Quantum Max Cut on a graph with 7 vertices and 14 edges

On 7 qubits, hᵢⱼ = (1 − SWAPᵢⱼ)/2 projects on a singlet. Bound the top eigenvalue λ of Σ hᵢⱼ over the 14 edges 1–2, 1–7, 2–3, 2–6, 3–4, 3–5, 3–6, 3–7, 4–5, 4–6, 4–7, 5–6, 5–7, 6–7.

Bounds are rounded outwards (lower ones down, upper ones up). Percentages come from the printed bounds, and the share of λ that the matching achieves is rounded down.

Any state's score bounds λ from below. A maximum cut, {1,3,5,6} | {2,4,7}, misses 3–5, 3–6, 4–7, 5–6, and scores 10/2 as a product state. Singlets on the matching 1–7, 3–5, 4–6 leave 1/4 on the other edges, and score 3 + 11/4 = 5.75.

From above, a star of d edges has Σh ≤ (d+1)/2, so the positive parts of 2⟨h⟩ − 1 form a fractional matching. Its dual, yᵢ + yⱼ ≥ 1 with y = 1/2 on every vertex, gives λ ≤ (14 + 3.5)/2 = 8.75.

Squares of Hermitian operators are nonnegative, and expand by h² = h and {hᵢⱼ, hᵢₖ} = (hᵢⱼ + hᵢₖ − hⱼₖ)/2. Images are under the 4 symmetries generated by (4 5) and (3 6).
  (6 − 3h₁₂ − 5h₁₇)² = 36 − 19.5h₁₂ − 27.5h₁₇ − 7.5h₂₇, weight 15
  (2 − (h₁₂ + h₂₃ + h₂₆))² = 4 − 2(h₁₂ + h₂₃ + h₂₆) − 0.5(h₁₃ + h₁₆ + h₃₆), weight 182
  (10 − 4(h₂₃ + h₃₇) − 5(h₃₄ + h₃₅) − 6h₃₆)² = 100 − 24(h₂₃ + h₃₇) − 27.5(h₃₄ + h₃₅) − 30h₃₆ − 10(h₂₄ + h₂₅ + h₄₇ + h₅₇) − 12(h₂₆ + h₆₇) − 8h₂₇ − 12.5h₄₅ − 15(h₄₆ + h₅₆), weight 8, 2 images
  (6 − 3(h₃₄ + h₄₆ + h₄₇) − 4h₄₅)² = 36 − 12(h₃₄ + h₄₆ + h₄₇) − 14h₄₅ − 6(h₃₅ + h₅₆ + h₅₇) − 4.5(h₃₆ + h₃₇ + h₆₇), weight 14, 2 images
  (5 − 2(h₁₇ + h₃₇ + h₄₇ + h₅₇ + h₆₇))² = 25 − 8(h₁₇ + h₃₇ + h₄₇ + h₅₇ + h₆₇) − 2(h₁₃ + h₁₄ + h₁₅ + h₁₆ + h₃₄ + h₃₅ + h₃₆ + h₄₅ + h₄₆ + h₅₆), weight 30
The weighted sum is ≥ 0, with constant 15×36 + 182×4 + 2×8×100 + 2×14×36 + 30×25 = 4626. Dropping non-edges, each coefficient of −h should reach 652:
  1–2: 15×19.5 + 182×2 = 656.5
  1–7: 15×27.5 + 30×8 = 652.5
  2–3, 2–6: 182×2 + 8×24 + 8×12 = 652
  3–4, 3–5, 4–6, 5–6: 8×27.5 + 8×15 + 14×12 + 14×6 + 30×2 = 652
  3–6: 182×0.5 + 2×8×30 + 2×14×4.5 + 30×2 = 757
  3–7, 6–7: 8×24 + 8×12 + 2×14×4.5 + 30×8 = 654
  4–5: 2×8×12.5 + 2×14×14 + 30×2 = 652
  4–7, 5–7: 2×8×10 + 14×12 + 14×6 + 30×8 = 652
So λ ≤ 4626/652 < 7.0951.

Diagonalization certifies 6.55954 ≤ λ ≤ 6.55955. Measured from the lower end, the stars are 33% off and these squares 8.2%. At level k of a hierarchy, a semidefinite program finds the best sum of squares of degree-k polynomials in Paulis or swaps:
  Pauli level 1 (12 moments): λ ≤ 8.3751, 28% off
  swap level 1 (53 moments): λ ≤ 6.7290, 2.6% off
  Pauli level 2 (53 moments, 0.2 s): λ ≤ 6.6756, 1.8% off
  swap level 2 (89 moments, 0.4 s): λ ≤ 6.55955, <0.001% off

Uncertified ⟨h⟩ at swap level 1 (in brackets, the top eigenstate), for one edge of each symmetry class: 0.68 (0.58) on 1–2, 0.75 (0.83) on 1–7, 0.62 (0.66) on 2–3, 0.54 (0.60) on 3–4, 0.06 (0.00) on 3–6, 0.45 (0.47) on 3–7, 0.31 (0.00) on 4–5, 0.31 (0.26) on 4–7. The relaxation puts 7.770 on the 21 pairs within {1…7}, where a total spin ≥ 1/2 allows (7 − 1)(7 + 3)/8 = 7.5. That constraint alone gives 6.6170, closing 66% of the gap. Summed before rounding, the relaxation puts 4.055 on 3–4, 3–5, 3–6, 3–7, 4–5, 4–6, 4–7, 5–6, 5–7, 6–7, whose top eigenvalue is ≈ 4.000. That constraint alone gives 6.7239, closing 3% of the gap.

Total spin 7/2 scores 0. For each lower total spin S, the top eigenvalue, and its bound from swap level 1 with ⟨hS²⟩ = S(S+1)⟨h⟩ imposed:
  S = 5/2, irrep [6,1], dimension 7 − 1 = 6: x/2 ≈ 3.243, where x⁴ − 17x³ + 101x² − 243x + 196 = 0; bound 3.244
  S = 3/2, irrep [5,2], dimension 21 − 7 = 14: 5.430; bound 5.446
  S = 1/2, irrep [4,3], dimension 35 − 21 = 14: 6.560; bound 6.610
Only S = 1/2 has a bound reaching λ.

By the printed squares alone, the matching achieves 5.75/7.0951 ≥ 81.0% of λ.